Casimir inequalities for a spin-½ Heisenberg strip with four sites, one square and one pentagon per cell

Each cell n ∈ ℤ has spins aₙ, bₙ, cₙ and dₙ of length ½ (ħ = 1), and

H = Σₙ [2 (aₙ·bₙ + bₙ·aₙ₊₁ + aₙ·cₙ + cₙ·aₙ₊₁ + dₙ·dₙ₊₁) − 3 cₙ·dₙ].

Bound the ground-state energy per cell, e, in exact rationals by adding angular momenta.

Bounds and percentage ranges are rounded outwards (lower ends down, upper ends up), but a fraction's decimal after ≈ is rounded to the nearest. The gap and percentages come from the printed bounds.

Averaged over n, let x = ⟨aₙ·bₙ + bₙ·aₙ₊₁⟩/2, y = ⟨aₙ·cₙ + cₙ·aₙ₊₁⟩/2, z = ⟨cₙ·dₙ⟩ and u = ⟨dₙ·dₙ₊₁⟩, so that e = 4x + 4y − 3z + 2u. A block here is two groups of spins, with one coupling inside each and one between them. The pairs in a group of total length A add up to [A(A + 1) − Σs(s + 1)]/2, and groups of lengths A ≥ B have a scalar product in [−B(A + 1), AB]. A block's lowest level, averaged over its images under the lattice's symmetries, is a linear inequality on the means, and a linear program combines these.

Single bonds give x ≥ −3/4, y ≥ −3/4, z ≤ 1/4 and u ≥ −3/4, so e ≥ −3 − 3 − 3/4 − 3/2 = −33/4 = −8.25.

Blocks of three spins:
- a₁·(b₁ + c₁) ≥ −½×(1 + 1), so x + y ≥ −1 (the last optimum had −3/2).
- d₂·(d₁ + d₃) ≥ −½×(1 + 1), so u ≥ −1/2 (was −3/4).
Then e = 4(x + y) − 3z + 2u ≥ −4 − 3/4 − 1 = −23/4 = −5.75. An optimal point is x = −1/2, y = −1/2, z = 1/4, u = −1/2.

Blocks of four spins:
- a₂·(b₁ + c₁ + b₂) ≥ −½×(3/2 + 1), so 2x + y ≥ −5/4 (was −3/2).
- a₂·(c₁ + b₂ + c₂) ≥ −½×(3/2 + 1), so x + 2y ≥ −5/4 (was −3/2).
Then e = (4/3)(2x + y) + (4/3)(x + 2y) − 3z + 2u ≥ −5/3 − 5/3 − 3/4 − 1 = −61/12 ≈ −5.0833. An optimal point is x = −5/12, y = −5/12, z = 1/4, u = −1/2.

Blocks of five spins:
- a₂·(b₁ + c₁ + b₂ + c₂) ≥ −½×(2 + 1), so x + y ≥ −3/4 (was −5/6).
Then e = 4(x + y) − 3z + 2u ≥ −3 − 3/4 − 1 = −19/4 = −4.75. An optimal point is x = −1/2, y = −1/4, z = 1/4, u = −1/2. Such blocks of six gain nothing in x, y, z and u alone.

All two-group blocks of up to six among nine consecutive spins (ordered a₁, b₁, c₁, d₁, a₂, …), with 23 unknowns, give e ≥ −285/64 ≈ −4.4531 from 11 inequalities, a separate certificate that is not printed.

From above, take products of blocks in which two groups at full length are coupled to their least total spin. The projection theorem gives the moments, and a bond between blocks has their product. Periods of 1 and 2 cells were searched.
- Single spins, repeated every two cells: point a₁, a₂, d₂ up and b₁, c₁, d₁, b₂, c₂ down. Then x = −1/4, y = −1/4, z = (1/4 − 1/4)/2 = 0 and u = −1/4, so e ≤ −5/2 = −2.5.
- Pairs, repeated every two cells: couple d₁ with d₂ to a singlet, so that ⟨d₁·d₂⟩ = −3/4; point a₁, a₂ up and b₁, c₁, b₂, c₂ down. Then x = −1/4, y = −1/4, z = 0 and u = (−3/4 + 0)/2 = −3/8, so e ≤ −11/4 = −2.75.
- Up to five spins, repeated every two cells: couple b₁ + c₁ + b₂ + c₂ (spin 2) with a₂ to total spin 3/2, pointing down, so that, for example, ⟨b₁·a₂⟩ = −3/8, ⟨bᶻ₁⟩ = −9/20 and ⟨aᶻ₂⟩ = 3/10; couple d₁ with d₂ to a singlet, so that ⟨d₁·d₂⟩ = −3/4; point a₁ up. Then x = (−2×9/40 − 2×3/8)/4 = −3/10, y = (−2×9/40 − 2×3/8)/4 = −3/10, z = 0 and u = (−3/4 + 0)/2 = −3/8, so e ≤ −63/20 = −3.15.

Numerically, locally translation-invariant density matrices on 11 spins certify e ≥ −4.185 (0.8 s for the best cluster tried), and a matrix-product state of bond dimension 32 certifies e ≤ −4.029 (2 s). The gap between the rational bounds −285/64 (from all two-group blocks) and −63/20 is 1.30, about 32% of |e| ≈ 4.029. By the numerical bounds, the rational lower bound's own error is 20 to 33% of that gap.

The matrix-product state has x = −0.369, y = −0.336, z = 0.137 and u = −0.399 (uncertified). Its excess over −19/4 is the sum of each inequality's slack times its multiplier:

inequality | slack | multiplier | product
x + y ≥ −3/4 | 0.045 | 4 | 0.180
z ≤ 1/4 | 0.113 | 3 | 0.339
u ≥ −1/2 | 0.101 | 2 | 0.202

These products, from the rounded means, add up to 0.721.